A particle in a dodecomino

A B C D ·
E F G · ·
H I J K L

A to L are unit squares. Bound the lowest eigenvalue λ of the continuum −∇² in the lettered region, with ψ = 0 on its walls. How is the kinetic energy shared between the directions?

Bounds, including the ranges in percent, are rounded outwards (lower ones down, upper ones up). Gaps and those ranges come from the printed bounds.

Enlarging the region lowers λ, so the enclosing 5×3 box gives λ ≥ π²(1/25 + 1/9) ≥ 1.491. Rounding it into a disc of the same area 12 also lowers it (Faber–Krahn), so λ ≥ 2.4048²π/12 ≥ 1.514. Along a wall-to-wall chord of length ℓ, the kinetic energy is at least π²/ℓ² per unit probability. Summed over the axis-parallel chords through a point, 1/ℓ² is 1/25 + 1/9 = 34/225 in H, I and J; 1/16 + 1/9 = 25/144 in A, B and C; 1/9 + 1/9 = 2/9 in E, F and G; 1/25 + 1 = 26/25 in K and L; 1/16 + 1 = 17/16 in D. So λ ≥ 34π²/225 ≥ 1.491.

The inscribed 3×3 rectangle ABCEFGHIJ gives λ ≤ 2π²/9 ≤ 2.194. A better trial state mixes the normalized ground states of three rectangles, each extended by zero: u₁ on ABCEFGHIJ (3×3, level 2.194), u₂ on HIJKL (5×1, level 10.27) and u₃ on ABCD (4×1, level 10.49). Where they overlap, (∫uᵢuⱼ, ∫∇uᵢ·∇uⱼ) is (0.262, 0.392) for u₁u₂; (0.319, 0.547) for u₁u₃. These are rounded to the safe side, and ψ = 50u₁ + u₂ + u₃ has ∫ψ² ≥ 2560.1 and ∫|∇ψ|² ≤ 5599.66, so λ ≤ 2.188.

Hersch's method gives each shared edge its own number p, and adds p∫ψ² over that edge to the energy on one side and −p∫ψ² on the other, which changes nothing in total. Each square then separates into intervals with these Robin coefficients at their ends (∞ at walls), and λ is at least the lowest square's level. The table gives each interval's two coefficients and its ground state, with rounded constants and coordinates measured within the square, and adds up the exact levels, each rounded down.

square | x ends: ground state | y ends: ground state | level ≥
A | (∞, −0.63): sin(1.02x) | (−0.6, ∞): sin(1.05(1−y)) | 1.031 + 1.108 = 2.139
B | (0.63, 0.51): cos(1.02x − 0.55) | (−0.61, ∞): sin(1.04(1−y)) | 1.036 + 1.082 = 2.118
C | (−0.51, 2.8): sin(0.694(1−x) + 0.24) | (−0.38, ∞): sin(1.28(1−y)) | 0.481 + 1.645 = 2.126
D | (−2.8, ∞): sinh(2.78(1−x)) | (∞, ∞): sin(πy) | −7.720 + 9.869 = 2.149
E | (∞, −0.63): sin(1.02x) | (0.6, 0.6): cos(1.04y − 0.52) | 1.031 + 1.089 = 2.120
F | (0.63, 0.48): cos(1.01x − 0.56) | (0.61, 0.61): cos(1.05y − 0.53) | 1.010 + 1.105 = 2.115
G | (−0.48, ∞): sin(1.19(1−x)) | (0.38, 0.38): cos(0.845y − 0.42) | 1.407 + 0.714 = 2.121
H | (∞, −0.63): sin(1.02x) | (∞, −0.6): sin(1.05y) | 1.031 + 1.108 = 2.139
I | (0.63, 0.51): cos(1.02x − 0.55) | (∞, −0.61): sin(1.04y) | 1.036 + 1.082 = 2.118
J | (−0.51, 2.78): sin(0.692(1−x) + 0.24) | (∞, −0.38): sin(1.28y) | 0.478 + 1.645 = 2.123
K | (−2.78, 2.8): sinh(2.78(1−x) + 2.8) | (∞, ∞): sin(πy) | −7.728 + 9.869 = 2.141
L | (−2.8, ∞): sinh(2.78(1−x)) | (∞, ∞): sin(πy) | −7.720 + 9.869 = 2.149

Hence λ ≥ 2.115, set by F. Subdividing tightens this. Each row below uses the optimal p on its grid for the lower bound, and Rayleigh–Ritz with piecewise biquadratic functions for the upper one. Graded parts grow as 1:3:5:… from both ends.

parts per side | numbers p | functions | lower | upper | gap/upper | time
1 | 15 | 31 | 2.120 | 2.162 | 1.9% | 9 ms
2 equal | 78 | 157 | 2.132 | 2.153 | 0.98% | 20 ms
4 equal | 348 | 697 | 2.1410 | 2.1506 | 0.45% | 40 ms
8 equal | 1464 | 2929 | 2.1456 | 2.1499 | 0.20% | 0.2 s
8 graded | 1464 | 2929 | 2.1475 | 2.1495 | 0.093% | 0.2 s
16 graded | 6000 | 12001 | 2.14885 | 2.14943 | 0.027% | 0.8 s

The certificate's 2.115 closes 95% of the gap between Faber–Krahn's 1.514 and the upper bound 2.14943.

Let T be the ground state's kinetic energy along the x axis. Multiplying that term by t is the same as dividing lengths along the axis by √t, and the new level is at most 2.14943 + (t − 1)T.

t | lower | upper | hence
0.25 | 1.3652 | 1.3655 | T ≤ 1.05
0.64 | 1.7757 | 1.7763 | T ≤ 1.04
0.81 | 1.9524 | 1.9532 | T ≤ 1.04
1.21 | 2.3636 | 2.3649 | T ≥ 1.01
1.44 | 2.5974 | 2.5990 | T ≥ 1.01
4 | 5.0918 | 5.0979 | T ≥ 0.980

With 2.14885 ≤ λ ≤ 2.14943, T is 46% to 49% of λ along x (the best trial state has 47.9%).